H₄³⁺ as a centred triangle, lowest π state: a lower bound from the local energy of a combination of Slater functions

An electron moves around these fixed nuclei, with positions (x, y, z) in bohr:
  1: charge 1 at (0, 0, 0)
  2: charge 1 at (1.8, 0, 0)
  3: charge 1 at (−0.9, 1.56, 0)
  4: charge 1 at (−0.9, −1.56, 0)
E is the lowest level that is odd in z. In atomic units, without the constant repulsion between the nuclei, H = −∇²/2 + V, where V is the sum over the nuclei of −(charge)/(distance from the nucleus). The lowest such state is χ = z times a positive function, as it has no nodes beyond those that its symmetry forces. Since ∇²χ = 0, ∇²(χf) = χΔf, where Δf = ∇²f + 2∇χ·∇f/χ.
A variational calculation with many Gaussians gives E ≈ −1.1559 (computed). The task is to prove a lower bound without a basis set.

Terms that are alike share a coefficient, and are written as sums:
  Σ is over all the nuclei
  Σ_A is over nucleus 1
  Σ_B is over nuclei 2, 3 and 4
  Σ_K is over the pairs (1, 2), (1, 3) and (1, 4), 1.8 apart
Inside a sum, a is the electron's distance from the first nucleus and b from the second. So |∇a| = 1 and Δa = 4/a, and c = ∇a·∇b is the cosine of the angle between the directions to the two nuclei. Also r² = x² + y² + z².

For a positive function P, which may have cusps but no kink across a surface, the local energy of φ = χP is
  W = Hφ/φ = V − ΔP/(2P).
For any state ψ of this symmetry, integration by parts gives ⟨ψ|H − W|ψ⟩ = ∫|∇ψ − ψ∇φ/φ|²/2 ≥ 0, so E ≥ inf W (Barta's inequality). If P is a linear combination of fixed functions, W ≥ a given bound is one linear constraint on the coefficients for each point, so the best bound comes from linear programs, and needs no integrals. Only a few constraints are active. Adding a multiple of f to P changes W at the rate ((V − W)f − Δf/2)/P. The sum of these rates, weighted by the active constraints' Lagrange multipliers, is the rate at which the best bound starts to change, so it gives the coefficient's sign. The exception is an f that outgrows P far away, as a negative coefficient would then make P negative. Limits are for ε → 0⁺. Where W diverges, the constraint is that its leading coefficient is not negative, and the rates are those of that coefficient. The rates use the printed coefficients. Multipliers and optimized values are only computed. The multipliers add up to 1, apart from those where W diverges, and negligible ones are left out. “Proved” means that P > 0 and W ≥ the bound were verified for all configurations by interval arithmetic on boxes, with 1/r as a coordinate far away, and with each pole bounded through its coefficient. Proved bounds are rounded down, and the gaps and their percentages come from the bounds and E as printed.

Far away, W tends to −k²/2 if P falls off as exp(−kr), so the bound can only approach E if k ≤ √(−2E) ≈ 1.52. Start with equal orbitals on all the nuclei, P = Σ(exp(−1.4a)). At a nucleus, W has a pole with coefficient 2.8/P minus the charge. For one nucleus of each kind:
  nucleus 1: P ≈ 1.241, coefficient 1.256
  nucleus 2: P ≈ 1.106, coefficient 1.532
No pole is negative, and E ≥ −1.44 is proved, which leaves a gap of 0.28 to the computed E. W is lowest at (0.7, 1.2, 0), 1.4 from nucleus 1, which is constraint (1).

Each new term comes from a scan of simple ones, with exponents and constants sized from the variational calculation. Every candidate in turn is added, with all the coefficients roughly optimized, and is set aside if that fails or makes them very large. One of the rest is picked by how close its bound comes to the computed E, with a penalty for a long formula. The other candidates shown are sampled afterwards, favouring those that gain, but leaving out any that beat it or nearly tie. Pairs of the candidates shown are tried too, though some may be skipped. A pair is kept only if it looks clearly better than those tried that include the term picked and have no tiny coefficient. The search also tries dropping a term that it added earlier. These tries are reported only when they are adopted.

Round 1. About 45 candidates are tried for a term βf, including these:
  f = exp(−1.4√(3 + r²)), Δf = (1.96r²/(3 + r²) + 1.4r²/((3 + r²)√(3 + r²)) − 7/√(3 + r²)) exp(−1.4√(3 + r²)).
  f = Σ_B(a³ exp(−1.4a)), Δf = Σ_B((18a − 14a² + 1.96a³) exp(−1.4a)). It outgrows P far away, so β ≥ 0.
  f = Σ_K((a + b) exp(−0.7a − 0.7b)), Δf = Σ_K((4/a − 2.8(a + b)/a + 4/b − 2.8(a + b)/b − 2.8(1 + c) + 0.98(1 + c)(a + b)) exp(−0.7a − 0.7b)). It outgrows P far away, so β ≥ 0.
  f = Σ_K((b − a) exp(−1.4b)), Δf = Σ_K((−4/a + 4/b − 8.4 + 5.6a/b − 1.96a + 1.96b + 2.8c) exp(−1.4b)).
  f = Σ_A(a² exp(−2a)), Δf = Σ_A((10 − 16a + 4a²) exp(−2a)).
  f = Σ_A(a³ exp(−1.4a)), Δf = Σ_A((18a − 14a² + 1.96a³) exp(−1.4a)). It outgrows P far away, so β ≥ 0.
With all the coefficients optimized again:
  f | rate at (1) | best β | bound
  exp(−1.4√(3 + r²)) | 0.030 | 7.0 | −1.317
  Σ_B(a³ exp(−1.4a)) | −2.7 | no gain (meaning under about 1% of what is left to gain)
  Σ_K((a + b) exp(−0.7a − 0.7b)) | 0.14 | 0.054 | −1.427
  Σ_K((b − a) exp(−1.4b)) | 0.64 | 0.32 | −1.310
  Σ_A(a² exp(−2a)) | 0.11 | 0.58 | −1.393
  Σ_A(a³ exp(−1.4a)) | −1.5 | no gain
Keep Σ_K((b − a) exp(−1.4b)), so that P = Σ(exp(−1.4a)) + β Σ_K((b − a) exp(−1.4b)).
With β = 0.32, E ≥ −1.311 is proved, which leaves a gap of 0.16.
At the optimum, the active constraints are:
  (1) (0, 0, 1.9), 1.9 from nucleus 1: multiplier 1
  (2) (ε − 0.9, 1.56, 0), on nucleus 3: the coefficient of 1/ε in W, multiplier 0.022

Round 2. About 45 candidates are tried for a term γf, including these:
  f = Σ_K(b exp(−1.4a)), Δf = Σ_K((4/b − 5.6b/a + 1.96b − 2.8c) exp(−1.4a)). It outgrows P far away, so γ ≥ 0.
  f = z² exp(−2√(3 + r²)), Δf = (6 + 4r²z²/(3 + r²) + 2r²z²/((3 + r²)√(3 + r²)) − 18z²/√(3 + r²)) exp(−2√(3 + r²)).
  f = Σ_A(a² exp(−2a)).
  f = z² exp(−2√(10 + r²)), Δf = (6 + 4r²z²/(10 + r²) + 2r²z²/((10 + r²)√(10 + r²)) − 18z²/√(10 + r²)) exp(−2√(10 + r²)).
  f = Σ_K(exp(−a − b)), Δf = Σ_K((−4/a − 4/b + 2 + 2c) exp(−a − b)).
  f = Σ_B(a³ exp(−1.4a)). It outgrows P far away, so γ ≥ 0.
With all the coefficients optimized again:
  f | rates at (1), (2) | weighted sum | best γ | bound
  Σ_K(b exp(−1.4a)) | 0.76, −1.2 | 0.73 | 0.065 | −1.271
  z² exp(−2√(3 + r²)) | 0.13, 0 | 0.13 | 0.26 | −1.278
  Σ_A(a² exp(−2a)) | 0.23, −0.17 | 0.23 | 0.59 | −1.229
  z² exp(−2√(10 + r²)) | 0.0088, 0 | 0.0088 | 3.7 | −1.288
  Σ_K(exp(−a − b)) | −0.054, 0.27 | −0.048 | −0.50 | −1.285
  Σ_B(a³ exp(−1.4a)) | 0.16, −1.4 | 0.13 | no gain
Keep Σ_A(a² exp(−2a)), so that P = Σ(exp(−1.4a)) + β Σ_K((b − a) exp(−1.4b)) + γ Σ_A(a² exp(−2a)).
With γ = 0.6 and β = 0.3, E ≥ −1.23 is proved, which leaves a gap of 0.074.
At the optimum, the active constraints are:
  (1) (0, 0, 3.9), 3.9 from nucleus 1: multiplier 1
  (2) (ε − 0.9, 1.56, 0), on nucleus 3: the coefficient of 1/ε in W, multiplier 0.0082

Round 3. So far k = 1.4. Try other values in P = Σ(exp(−ka)) + β Σ_K((b − a) exp(−kb)) + γ Σ_A(a² exp(−2a)), optimizing the coefficients for each:
  k = 1: −1.447
  k = 1.2: −1.296
  k = 1.3: −1.248
  k = 1.4: −1.229
  k = 1.5: −1.305
So k stays at 1.4.

Round 4. About 45 candidates are tried for a term δf, including these:
  f = Σ_K((b² − a²) exp(−2b)), Δf = Σ_K((8a²/b − 16b − 4a² + 8ac + 4b²) exp(−2b)).
  f = Σ_K(a exp(−1.4b)), Δf = Σ_K((4/a − 5.6a/b + 1.96a − 2.8c) exp(−1.4b)). It outgrows P far away, so δ ≥ 0.
  f = Σ_A(exp(−1.4a)), Δf = Σ_A((1.96 − 5.6/a) exp(−1.4a)).
  f = Σ_A(a² exp(−1.4a)), Δf = Σ_A((10 − 11.2a + 1.96a²) exp(−1.4a)). It outgrows P far away, so δ ≥ 0.
  f = exp(−1.4√(3 + r²)).
  f = Σ_K(b exp(−1.4a)). It outgrows P far away, so δ ≥ 0.
  f = Σ_B(a² exp(−2a)), Δf = Σ_B((10 − 16a + 4a²) exp(−2a)).
With all the coefficients optimized again:
  f | rates at (1), (2) | weighted sum | best δ | bound
  Σ_K((b² − a²) exp(−2b)) | 0.015, −15 | −0.11 | −0.038 | −1.226
  Σ_K(a exp(−1.4b)) | 0.25, 4.8 | 0.29 | 0.019 | −1.224
  Σ_A(exp(−1.4a)) | 0.0034, −0.14 | 0.0023 | no gain
  Σ_A(a² exp(−1.4a)) | 1.6, −0.45 | 1.6 | 0.0069 | −1.219
  exp(−1.4√(3 + r²)) | 0.022, −0.053 | 0.022 | 0.76 | −1.216
  Σ_K(b exp(−1.4a)) | 0.68, −1.1 | 0.67 | 0.018 | −1.220
  Σ_B(a² exp(−2a)) | −0.085, −0.066 | −0.086 | −0.044 | −1.227
Keep exp(−1.4√(3 + r²)), so that P = Σ(exp(−1.4a)) + β Σ_K((b − a) exp(−1.4b)) + γ Σ_A(a² exp(−2a)) + δ exp(−1.4√(3 + r²)).
With δ = 0.8, γ = 0.7 and β = 0.304, E ≥ −1.217 is proved, which leaves a gap of 0.061.

Round 5. About 45 candidates are tried for a term ηf, including these:
  f = Σ_K(exp(−0.7a − 0.7b)/(a + b)), Δf = Σ_K((−2.8/(a(a + b)) − 2.8/(b(a + b)) + 0.98(1 + c)/(a + b) − 4/(a(a + b)²) − 4/(b(a + b)²) + 2.8(1 + c)/(a + b)² + 4(1 + c)/(a + b)³) exp(−0.7a − 0.7b)).
  f = z² exp(−2√(3 + r²)).
  f = Σ_K(exp(−0.28a − 1.12b)), Δf = Σ_K((−1.12/a − 4.48/b + 0.0784(17 + 8c)) exp(−0.28a − 1.12b)).
  f = Σ_B(exp(−1.4a)), Δf = Σ_B((1.96 − 5.6/a) exp(−1.4a)).
  f = Σ_K(b exp(−1.4a)). It outgrows P far away, so η ≥ 0.
With all the coefficients optimized again:
  f | best η | bound
  Σ_K(exp(−0.7a − 0.7b)/(a + b)) | 0.083 | −1.214
  z² exp(−2√(3 + r²)) | −1.2 | −1.184
  Σ_K(exp(−0.28a − 1.12b)) | 0.61 | −1.215
  Σ_B(exp(−1.4a)) | −0.11 | −1.214
  Σ_K(b exp(−1.4a)) | no gain
Keep z² exp(−2√(3 + r²)), so that P = Σ(exp(−1.4a)) + β Σ_K((b − a) exp(−1.4b)) + γ Σ_A(a² exp(−2a)) + δ exp(−1.4√(3 + r²)) + ηz² exp(−2√(3 + r²)).
With η = −1.2, δ = 9.5, γ = 0.38 and β = 0.258, E ≥ −1.185 is proved, which leaves a gap of 0.029.
At the optimum, the active constraints are:
  (1) (0, 0, 2.9), 2.9 from nucleus 1: multiplier 0.44
  (2) (1.1, 1.9, 0), 2.0 from nuclei 2 and 3: multiplier 0.42
  (3) (0.9, 0, 0), 0.90 from nuclei 1 and 2: multiplier 0.13
  (4) (2.2, 0, 0), 0.40 from nucleus 2: multiplier 0.01

Round 6. About 45 candidates are tried for a term ζf, including these:
  f = Σ_K(b exp(−1.4a)). It outgrows P far away, so ζ ≥ 0.
  f = Σ_K((a − b) exp(−1.4a)), Δf = Σ_K((4/a − 4/b − 8.4 + 5.6b/a + 1.96a − 1.96b + 2.8c) exp(−1.4a)).
  f = Σ_K(exp(−1.12a − 0.28b)), Δf = Σ_K((−4.48/a − 1.12/b + 0.0784(17 + 8c)) exp(−1.12a − 0.28b)).
  f = Σ_A(exp(−1.4a)).
  f = z² exp(−2√(10 + r²)).
With all the coefficients optimized again:
  f | rates at (1), (2), (3), (4) | weighted sum | best ζ | bound
  Σ_K(b exp(−1.4a)) | 0.17, −0.12, −0.37, −1.4 | −0.038 | no gain
  Σ_K((a − b) exp(−1.4a)) | 0.055, 0.13, −0.0068, 0.41 | 0.082 | 0.014 | −1.1828
  Σ_K(exp(−1.12a − 0.28b)) | −0.013, −0.045, 0.17, −0.35 | −0.0060 | −0.092 | −1.1835
  Σ_A(exp(−1.4a)) | −0.0074, −0.026, 0.054, −0.16 | −0.0088 | −0.17 | −1.1826
  z² exp(−2√(10 + r²)) | 0.0084, −0.0036, −0.0031, −0.0023 | 0.0018 | 6.0 | −1.1795
Keep z² exp(−2√(10 + r²)), so that P = Σ(exp(−1.4a)) + β Σ_K((b − a) exp(−1.4b)) + γ Σ_A(a² exp(−2a)) + δ exp(−1.4√(3 + r²)) + ηz² exp(−2√(3 + r²)) + ζz² exp(−2√(10 + r²)).
With ζ = 6, η = −2.2, δ = 10.4, γ = 0.39 and β = 0.252, E ≥ −1.181 is proved, which leaves a gap of 0.025.

In all, P = Σ(exp(−1.4a)) + 0.252 Σ_K((b − a) exp(−1.4b)) + 0.39 Σ_A(a² exp(−2a)) + 10.4 exp(−1.4√(3 + r²)) − 2.2z² exp(−2√(3 + r²)) + 6z² exp(−2√(10 + r²))
gives E ≥ −1.181. The gap is 2.2% of the binding energy, −E.